Casimir bounds for Ni₇Mn₇ as a sawtooth ring of 7 triangles

Sites 1, 3, 5, 7, 9, 11, 13 are Ni²⁺ (s = 1); sites 2, 4, 6, 8, 10, 12, 14 are Mn²⁺ (s = 5/2). H = Σ J Sᵢ·Sⱼ over 21 bonds (model values, cm⁻¹):
J = 10 on 1–3, 1–13, 3–5, 5–7, 7–9, 9–11, 11–13
J = 2 on 1–2, 1–14, 2–3, 3–4, 4–5, 5–6, 6–7, 7–8, 8–9, 9–10, 10–11, 11–12, 12–13, 13–14
Bound E₀, the lowest of its 6.1×10⁸ energies, by splitting H into solvable pieces.

Bounds are rounded outwards (lower ones down, upper ones up). Gaps, the slack and its shares come from the printed numbers.

If H is a sum of pieces, E₀ is at least the sum of their lowest eigenvalues. S(A) sums the spins on the sites A, so S(A)² = Σ s(s+1) + 2Σ Sᵢ·Sⱼ. Two such spins of sizes a and b, coupled to c (written a ⊗ b → c), have S(A)·S(B) = [c(c+1) − a(a+1) − b(b+1)]/2. Images are under the 14 symmetries generated by (2 14)(3 13)(4 12)(5 11)(6 10)(7 9) and (1 3)(4 14)(5 13)(6 12)(7 11)(8 10).

Minimizing each bond, E₀ ≥ −14×2×1×(5/2 + 1) − 7×10×1×(1 + 1) = −238. That would need S₁·S(2,3,13,14) = −2×3.5 − 2×2 = −11, below its minimum −8.

A star is a site with some of its neighbours. A linear program shares the couplings among stars:
  2 S₁·S(2,3,13) ≥ −2×1×(9/2 + 1) = −11 [14 images]
  S₁·S(3,13) ≥ −1×(2 + 1) = −3; likewise S₃·S(1,5), S₅·S(3,7), S₇·S(5,9), S₉·S(7,11), S₁₁·S(9,13) and S₁₃·S(1,11)
Pairs in several pieces get their full J: 4×2 + 2×1 = 10 on 1–3 (and pairs equivalent by symmetry). So E₀ ≥ −14×11 − 7×3 = −175. No weights do better: ⟨Sᵢ·Sⱼ⟩ = −2.5 on 1–2, 1–14, 2–3, 3–4, 4–5, 5–6, 6–7, 7–8, 8–9, 9–10, 10–11, 11–12, 12–13, 13–14; −1.5 on 1–3, 1–13, 3–5, 5–7, 7–9, 9–11, 11–13 obeys all such inequalities at this energy. But it makes S(1,2,3)² = 12.75 + 2×(−2×2.5 − 1.5) = −0.25, below its minimum 0.75.

Adding triangles:
  4 S₁·S(3,13) ≥ −4×1×(2 + 1) = −12; likewise S₃·S(1,5), S₅·S(3,7), S₇·S(5,9), S₉·S(7,11), S₁₁·S(9,13) and S₁₃·S(1,11)
  S(1,2,3)² ≥ (1/2)×(3/2) = 0.75 [7 images]
Pairs in several pieces get their full J: 2×4 + 2 = 10 on 1–3 (and pairs equivalent by symmetry). Subtract the squares' s(s+1) terms, 14×2 + 7×8.75 = 89.25. So E₀ ≥ −7×12 + 7×0.75 − 89.25 = −168.

S(A)², S(B)² and S(A)·S(B) commute, so mixed pieces are solvable too, bonded or not:
  1.5 S₁·S(3,13) ≥ −1.5×1×(2 + 1) = −4.5; likewise S₃·S(1,5), S₅·S(3,7), S₇·S(5,9), S₉·S(7,11), S₁₁·S(9,13) and S₁₃·S(1,11)
  2 S₂·S(1,3) + 3.5 S(1,3)² is least at 5/2 ⊗ 1 → 3/2: 2×(−3.5) + 3.5×2 = 0 [7 images]
Pairs in several pieces get their full J: 7 + 2×1.5 = 10 on 1–3 (and pairs equivalent by symmetry). Subtract the squares' s(s+1) terms, 49×2 = 98. So E₀ ≥ −7×4.5 − 98 = −129.5.

Any state's mean energy bounds E₀ from above. A collinear state with 2, 5, 9, 13 down frustrates 1–3, 1–14, 3–4, 6–7, 7–8, 10–11, 11–12 and gives −6×10 − 8×5 + 6×5 + 10 = −60. In a coupled state Sᵢ acts as gᵢS(A) (projection theorem), with g = 1 at first. Joining A to B adds the energy K times the product S(A)·S(B), where K = Σ J gᵢgⱼ over the bonds between them:
  Align S(1,11) to 2: g = 1/2.
  Align S(3,10) to 7/2: g = 2/7 for s = 1 and 5/7 for s = 5/2.
  Align S(5,9) to 2: g = 1/2.
  Align S(6,8,12,14) to 10: g = 1/4.
  S(5,9) with S₇, 2 ⊗ 1 → 1: product (2 − 6 − 2)/2 = −3, K = 2×10×(1/2) = 10, energy −30; g scales by (6 − 3)/2 = 3/2 and −1/2.
  S(1,11) with S₁₃, 2 ⊗ 1 → 1: product (2 − 6 − 2)/2 = −3, K = 2×10×(1/2) = 10, energy −30; g scales by (6 − 3)/2 = 3/2 and −1/2.
  S₂ with S(5,7,9), 5/2 ⊗ 1 → 7/2: product (15.75 − 8.75 − 2)/2 = 2.5, K = 0, energy 0; g scales by (8.75 + 2.5)/15.75 = 5/7 and 2/7.
  S(1,11,13) with S₄, 1 ⊗ 5/2 → 7/2: product (15.75 − 2 − 8.75)/2 = 2.5, K = 0, energy 0; g scales by (2 + 2.5)/15.75 = 2/7 and 5/7.
  S(1,4,11,13) with S(2,5,7,9), 7/2 ⊗ 7/2 → 5: product (30 − 15.75 − 15.75)/2 = −0.75, K = 2×2×(3/14)×(5/7) + 10×(3/14)×(3/14) = 15/14, energy −45/56; g scales by 1/2 and 1/2.
  S(1,2,4,5,7,9,11,13) with S(3,10), 5 ⊗ 7/2 → 3/2: product (3.75 − 30 − 15.75)/2 = −21, K = 2×10×(3/28)×(2/7) + 2×2×(2/7)×(5/14) + 2×2×(3/28)×(5/7) = 65/49, energy −195/7; g scales by (30 − 21)/3.75 = 12/5 and −7/5.
  S(1…5,7,9,10,11,13) with S(6,8,12,14), 3/2 ⊗ 10 → 17/2: product (80.75 − 3.75 − 110)/2 = −16.5, K = 4×2×(1/4)×(9/35) + 4×2×(−6/35)×(1/4) = 6/35, energy −99/35.
So E₀ ≤ −2×30 − 45/56 − 195/7 − 99/35 < −91.48, with S = 17/2.

method | certified E₀ | relative gap to −103.99
21 bonds | ≥ −238.00 | 129%
+ 84 stars | ≥ −175.00 | 68%
+ 7 triangles | ≥ −168.00 | 62%
14 pieces as above | ≥ −129.50 | 25%
SDP, ⟨O†O⟩ ≥ 0 for O linear in the spins (10 moments, <0.1 s) | ≥ −152.21 | 46%
SDP, O quadratic (344 moments, 0.3 s) | ≥ −109.59 | 5.4%
collinear | ≤ −60.00 | 42%
coupled | ≤ −91.48 | 12%
matrix-product state (80 multiplets kept, S = 9/2, 9 s) | ≤ −103.99 | 0

Uncertified ⟨Sᵢ·Sⱼ⟩, averaged over images, in the matrix-product state (coupled state in brackets): −0.63 (−0.65) on 1–2, −1.24 (−1.05) on 1–3. The last split's slack, −103.99 + 129.5 = 25.51, divides among its pieces by how far their means in that state (from unrounded correlations) exceed their minima:
piece | mean | minimum | share with images
2 S₂·S(1,3) + 3.5 S(1,3)² | 2.85 | 0 | 78%
1.5 S₁·S(3,13) | −3.71 | −4.5 | 22%